Temple's bound for H₆⁵⁺ as a piece of the diamond lattice

Nuclei 1–6, each of charge 1, are fixed at (0,2,2), (1,1,1), (2,0,2), (2,2,0), (3,3,1) and (4,4,0), in units of 2.5/√3. An electron in ℝ³, at distances r₁, …, r₆ from them, has H = −½Δ − 1/r₁ − … − 1/r₆ in atomic units. We enclose its ground energy E from a trial function's mean ⟨H⟩ and variance σ².

Bounds are rounded outwards (lower ones down, upper ones up), and gaps come from the printed numbers. Each basis's ⟨H⟩ and Eckart's numerator are rounded up, and ρ and Eckart's denominator down.

The point group Cs makes the sites within {1,3} equivalent. The distances, which the sums use unrounded, are
site | to 1 | to 2 | to 3 | to 4 | to 5 | to 6 | others' charge/distance, summed | ⟨H⟩ in its 1s orbital
1 | 0 | 2.5 | 4.08 | 4.08 | 4.79 | 7.07 | 1.24 | −1.73
2 | 2.5 | 0 | 2.5 | 2.5 | 4.08 | 6.29 | 1.60 | −2.08
4 | 4.08 | 2.5 | 4.08 | 0 | 2.5 | 4.08 | 1.53 | −2.01
5 | 4.79 | 4.08 | 4.79 | 2.5 | 0 | 2.5 | 1.46 | −1.94
6 | 7.07 | 6.29 | 7.07 | 4.08 | 2.5 | 0 | 1.09 | −1.58

The ground state has no node, so the group leaves it unchanged, and all trial functions below are invariant too. If ρ is at most the next level of that symmetry, then ⟨(H−E)(H−ρ)⟩ ≥ 0, so E ≥ ⟨H⟩ − σ²/(ρ − ⟨H⟩) once ⟨H⟩ < ρ. Birman–Schwinger with N Sturmian shells on each of the 6 sites and a bounded tail certifies these floors under the first three such levels:
N | lowest | second | third | time
2 | −3.60 | −3.58 | −3.56 | 70 ms
4 | −2.40 | −2.27 | −2.14 | 60 ms
6 | −2.26 | −2.07 | −1.86 | 0.3 s
8 | −2.23 | −2.03 | −1.81 | 1.1 s
10 | −2.217 | −2.011 | −1.793 | 5.1 s
So take ρ = −2.02.

As a first trial function u, add up
2e^(−rᵢ²) for i = 1,3;
3e^(−0.12r₂²) + 10e^(−r₂²);
e^(−0.12r₄²) + 8e^(−r₄²);
e^(−0.12r₅²) + 4e^(−r₅²);
e^(−r₆²).
With T = −½Δ and V = T − H, normalized u has ⟨T⟩ = 0.4094, ⟨V⟩ = 2.5152, ‖Tu‖² = 0.722, 2⟨Tu,Vu⟩ = 3.104 and ⟨V²⟩ = 7.256. So ⟨H⟩ is in [−2.1058, −2.1057] and σ² = ‖Hu‖² − ⟨H⟩² ≈ 0.722 − 3.104 + 7.256 − 4.434, from unrounded integrals, is at most 0.440, which gives E ≥ −2.1058 − 0.440/0.0857 ≥ −7.24.

Now give each site Gaussians with exponents 0.025×2.5ʲ, j = 0–31 for s, 1–10 for p, 1–6 for d and 2–4 for f, and keep their combinations of that symmetry; the interval integrals take 25 s. Temple uses the Ritz vector, and Lehmann's bound is Temple's maximized over the basis, which grows in j or in angular momentum, whichever gives the smaller σ². The split is the percentage of σ² within 0.12 of a site, from 0.12 to 1.2, and beyond 1.2 (uncertified).
basis | size | ⟨H⟩ | σ² ≤ | split | Temple | Lehmann | its gap/(−E)
s, j≤3 | 20 | −2.131 | 0.359 | 36/51/13 | −5.37 | −5.20 | 139%
s, j≤6 | 35 | −2.179 | 0.243 | 76/16/8 | −3.71 | −3.53 | 61%
s, j≤10 | 55 | −2.180 | 0.0764 | 54/19/27 | −2.66 | −2.63 | 20%
s, j≤15 | 80 | −2.180 | 0.0395 | 11/37/52 | −2.43 | −2.41 | 10%
sp, j≤15 | 190 | −2.2085 | 0.00589 | 69/12/19 | −2.240 | −2.239 | 1.4%
sp, j≤20 | 215 | −2.2085 | 0.00227 | 19/32/49 | −2.221 | −2.220 | 0.52%
spd, j≤20 | 317 | −2.20911 | 0.000601 | 68/16/16 | −2.2123 | −2.2122 | 0.14%
spd, j≤25 | 342 | −2.20911 | 0.000242 | 21/41/38 | −2.2104 | −2.2103 | 0.054%
spdf, j≤25 | 411 | −2.209141 | 6.29×10⁻⁵ | 71/16/13 | −2.20948 | −2.20944 | 0.014%
spdf, j≤31 | 441 | −2.2091419 | 2.38×10⁻⁵ | 22/43/35 | −2.209268 | −2.209235 | 0.0042%
In the last row Temple's bound is 2.38×10⁻⁵/0.189 ≈ 0.00013 under ⟨H⟩, and beats the Sturmian floor −2.217.

Raising the top exponent from 6.1 to 238 divides σ² by 3.2 and lifts Temple's bound by 1.1, while the unrounded ⟨H⟩ moves by 0.002. A missing cusp costs variance in proportion to (charge × ψ)² at the site. The best ψ has |ψ| = 0.11 at {1,3}, |ψ| = 0.41 at {2}, |ψ| = 0.34 at {4}, |ψ| = 0.18 at {5} and |ψ| = 0.028 at {6}, which, counting every site, predicts shares of 7%, 49%, 34%, 9% and <1%; within 0.12 of the sites, the row s, j≤6 has 7%, 50%, 34%, 9% and <1%.

Leaving out some of the 441 functions moves the two unrounded bounds as follows:
left out | ⟨H⟩ rises by | Lehmann falls by
j>10 | 6.0×10⁻⁶ | 0.19
exponents up to 0.0625 | 3.7×10⁻⁷ | 4.9×10⁻⁶
p | 0.0013 | 0.028
d | 0.00024 | 0.0041
f | 2.9×10⁻⁵ | 0.00080
those on {1,3} | 0.0038 | 0.012
those on {2} | 0.025 | 0.040
those on {4} | 0.017 | 0.051
those on {5} | 0.0050 | 0.0051
those on {6} | 0.00014 | 0.00083

The second level's floor from N = 4, −2.27, is under E itself and can't serve as ρ. With ρ = −2.07 from N = 6, Temple's last gap would be 0.00017 in place of 0.00013. Lehmann's method with two levels under ρ = −1.8 gives E ≥ −2.209185. Its floor for the second level of this symmetry, with the second Ritz value, puts that level in [−1.999621, −1.999529], which is [0.20952, 0.20966] above E. By Eckart's inequality, at most (⟨H⟩ − E)/(ρ − E) ≤ 4.4×10⁻⁵/0.189 ≤ 0.00024 of the last Ritz vector's squared norm lies outside the true state. Altogether −2.209185 ≤ E ≤ −2.2091419.